Rydberg blockade on a 12-site patch of the square lattice, at detuning Δ = 0

12 atoms sit on a square grid of spacing 1 (dots are empty):
  .  .  .  1
  .  2  3  4
  5  6  7  8
  .  9 10 11
  .  .  . 12
A radius of 1.2 blockades 15 pairs: 1–4, 2–3, 2–6, 3–4, 3–7, 4–8, 5–6, 6–7, 6–9, 7–8, 7–10, 8–11, 9–10, 10–11, 11–12. No such pair may be doubly excited. In units of half the Rabi frequency, H = −Σ σˣᵢ − Δk on the allowed configurations, where k counts excited atoms and Δ = 0. Bound the lowest energy E₀.

Bounds, including those on Hψ/ψ, ⟨k⟩ and the cliques' levels, are rounded outwards (lower ones down, upper ones up). Widths come from the printed bounds.

Keeping the blockade only inside the cliques {1,4}, {2,3}, {5,6}, {7,8}, {9,10}, {11,12} enlarges the space, which can only lower the energy. Each clique is then a superatom whose drive grows as √size, with lowest level −√2 > −1.415, so E₀ ≥ −6×1.415 = −8.49.

Off-diagonal elements are ≤ 0, so E₀ ≥ min Hψ/ψ for any ψ > 0 (Barta). The N(k) configurations with k excitations leave at most F(k) atoms free to be excited. Take ψ = 0.71ᵏ. Then Hψ/ψ (last column) is lowest for an excited set that leaves the most free:
k | N | such a set | its free atoms | F | −k/0.71 − 0.71F ≥
0 | 1 | {} | {1…12} | 12 | −8.52
1 | 12 | {1} | {2,3,5…12} | 10 | −8.51
2 | 51 | {1,5} | {2,3,7…12} | 8 | −8.5
3 | 99 | {1,2,5} | {7…12} | 6 | −8.49
4 | 95 | {1,2,5,9} | {7,8,11,12} | 4 | −8.48
5 | 46 | {1,2,5,7,9} | {11,12} | 2 | −8.47
6 | 9 | {1,2,5,7,9,11} | {} | 0 | −8.46
So this ψ gives E₀ ≥ −8.52. From above, ψ = 0.7ᵏ weights the rows by N×0.49ᵏ ≈ 1, 5.88, 12.2, 11.6, 5.48, 1.30, 0.125. The unrounded weights give ⟨k⟩ ≥ 2.507, so E₀ ≤ −(2/0.7)⟨k⟩ ≤ −7.16.

Now let ψ be any function of k. Barta gives E₀ ≥ −8.49 if every ratio r(k) = ψ(k+1)/ψ(k) has F(k)r(k) ≤ 8.49 − k/r(k−1). Rounding each down:
  r(0) = 8.49/12 → 0.707
  r(1) = (8.49 − 1/0.707)/10 → 0.707
  r(2) = (8.49 − 2/0.707)/8 → 0.707
  r(3) = (8.49 − 3/0.707)/6 → 0.707
  r(4) = (8.49 − 4/0.707)/4 → 0.708
  r(5) = (8.49 − 5/0.708)/2 → 0.713
and finally 8.49 − 6/0.713 ≈ 0.075 ≥ 0. This is a tridiagonal eigenproblem with squared off-diagonals (k+1)F(k) = 12, 20, 24, 24, 20, 12. Rayleigh's upper bound replaces F(k) by its mean (k+1)N(k+1)/N(k), giving 12, 2²×51/12 ≈ 17.0, 3²×99/51 ≈ 17.5, 4²×95/99 ≈ 15.4, 5²×46/95 ≈ 12.1, 6²×9/46 ≈ 7.04.

Barta's and Rayleigh's bounds, each optimized separately, with parameters counted after symmetry and widths relative to the 7.4106 that driving provably gains:
  ψ(k), from the two tridiagonal eigenvalues (6 parameters): [−8.4853, −7.1870], 18%
  a factor per excited atom (8 parameters): [−8.4853, −7.3714], 15%
  × a function of k (13 parameters): [−8.0429, −7.3759], 9.0%
  × a factor per free atom (19 parameters): [−7.6028, −7.4070], 2.6%
  × pair factors at distance 2 in the blockade graph (31 parameters): [−7.5311, −7.4082], 1.7%
  eigenvector (all 313 configurations): [−7.4107, −7.4106]

Eigenvectors also give E₀ ≥ −6.7692 at Δ = −0.25 and −8.1342 at 0.25. By concavity in Δ, the ground state's ⟨k⟩ lies between 4(7.4106 − 6.7692) = 2.5656 and 4(8.1342 − 7.4106) = 2.8944.